Three different atoms in a one-dimensional trap

Atoms A, B and C of masses 1, 2 and 4 move on a continuous line, each in a harmonic trap with ħ = ω = 1. Pairs repel by gδ(x − x′), with g(AB) = 10, g(AC) = 5 and g(BC) = 10. E is the second level of odd parity of the internal motion, without the centre of mass's ½.

Bounds are rounded outwards (lower ones down, upper ones up). Gaps come from the printed numbers.

In mass-scaled coordinates this is a plane oscillator, where a pair of reduced mass μ makes a δ line of strength γ = g√μ: 10√(2/3) = 8.1650 for AB, 5√(4/5) = 4.4721 for AC and 10√(4/3) = 11.547 for BC. Each ordering fills a wedge of angle φ, with cos²φ = (2/3) × (4/5)/1² = 8/15 (43.089°) for BAC, cos²φ = (2/3) × (4/3)/2² = 2/9 (61.874°) for ABC and cos²φ = (4/5) × (4/3)/4² = 1/15 (75.037°) for ACB. Free levels are 2, 2, 4, 4, 4, 4, 6, 6, …, and hard cores on all three pairs give 1 + 180°/61.874° in ABC, so 2 ≤ E ≤ 3.910.

In the free states with (1, 0) and (0, 1) quanta along and across AB, √π V = 8.1650 × [[1, 0], [0, 0]] + 4.4721 × [[8/15, 0.4989], [0.4989, 7/15]] + 11.547 × [[2/9, −0.4157], [−0.4157, 7/9]] ≈ [[13.116, −2.569], [−2.569, 11.068]], with eigenvalues 9.326 and 14.858, so first order estimates 2 + 14.858/√π = 10.383, beyond even the hard-core value.

Weinstein weakens each line by letting it act on only n Hermite modes. With G their free resolvent, each negative eigenvalue of 1/γ + G(ε) is a level lifted above ε. Take ε = 3.49 and the mode x exp(−x²/2), which leaves 1.99 for the motion across. On one line G = Γ(−0.745)/2Γ(−0.245) = 0.478998. Between lines whose directions differ by θ, √π G = Σⱼ C(2j, j) 4⁻ʲ cos²ʲ⁻¹θ (cos²θ − 2j sin²θ)/(2j + 2 − ε):
AB and AC, θ = 43.089°: √(8/15) × [−1/1.49 − (1/5)/0.51 − (4/15)/2.51 − (136/675)/4.51 − (448/3375)/6.51 + …], so the whole series gives G = −0.516519
AB and BC, θ = 61.874°: √(2/9) × [−1/1.49 − (2/3)/0.51 − (13/54)/2.51 − (50/729)/4.51 − (35/1944)/6.51 + …], so G = −0.556626
AC and BC, θ = 180° − 75.037°: −√(1/15) × [−1/1.49 − (9/10)/0.51 − (11/120)/2.51 − (83/10800)/4.51 − 0.000600/6.51 + …], so G = 0.360420.
On AB, AC and BC, 1/γ + G = [[0.122474 + 0.478998, −0.516519, −0.556626], [−0.516519, 0.223607 + 0.478998, 0.360420], [−0.556626, 0.360420, 0.086603 + 0.478998]], with eigenvalues −0.00099, 0.288 and 1.58. Of two free levels under 3.49, one can stay, so E ≥ 3.49. At 3.54, [[0.677, −0.526, −0.589], [−0.526, 0.778, 0.385], [−0.589, 0.385, 0.641]] lifts zero of two, too few.

Rayleigh–Ritz with polynomials in each wedge's polar coordinates gives upper bounds. Gaps are relative to the shift from 2, about 1.71.
n | trial functions | lower | upper | gap | time
1 | hard cores | 3.49 | 3.91 | 25% | 0.13 s
2 | 18 | 3.705 | 3.769 | 3.7% | 0.14 s
4 | 60 | 3.71325 | 3.71394 | 0.040% | 0.14 s
8 | 126 | 3.713842 | 3.713916 | 0.0043% | 0.23 s
16 | 270 | 3.7139057 | 3.7139154 | 0.00057% | 0.47 s
32 | 432 | 3.7139139 | 3.7139154 | 8.8×10⁻⁵% | 1.2 s
So 3.7139139 ≤ E ≤ 3.7139154. Eight modes give 3.187 without AB (whose trial ⟨V⟩ is 0.127), 3.667 without AC (whose trial ⟨V⟩ is 0.012) and 3.463 without BC (whose trial ⟨V⟩ is 0.065).

The same methods enclose the other low levels of this symmetry.
level | free | bounds (lower at n = 8) | all cores hard
lowest | 2 | [3.183830, 3.183878] | 1 + 180°/75.037° ≈ 3.399 in ACB
third | 4 | [4.691983, 4.691994] | 1 + 180°/43.089° ≈ 5.177 in BAC
fourth | 4 | [5.14508, 5.14527] | 3 + 180°/75.037° ≈ 5.399 in ACB
fifth | 4 | [5.579155, 5.579162] | 1 + 360°/75.037° ≈ 5.798 in ACB
sixth | 4 | [5.67667, 5.67702] | 3 + 180°/61.874° ≈ 5.909 in ABC

Scaling all couplings:
g(AB), g(AC), g(BC) | lower at n = 16 | upper
1, 0.5, 1 | 2.6388195 | 2.6388216
5, 2.5, 5 | 3.504968 | 3.504979
20, 10, 20 | 3.8133849 | 3.8133934
100, 50, 100 | 3.8900336 | 3.8900413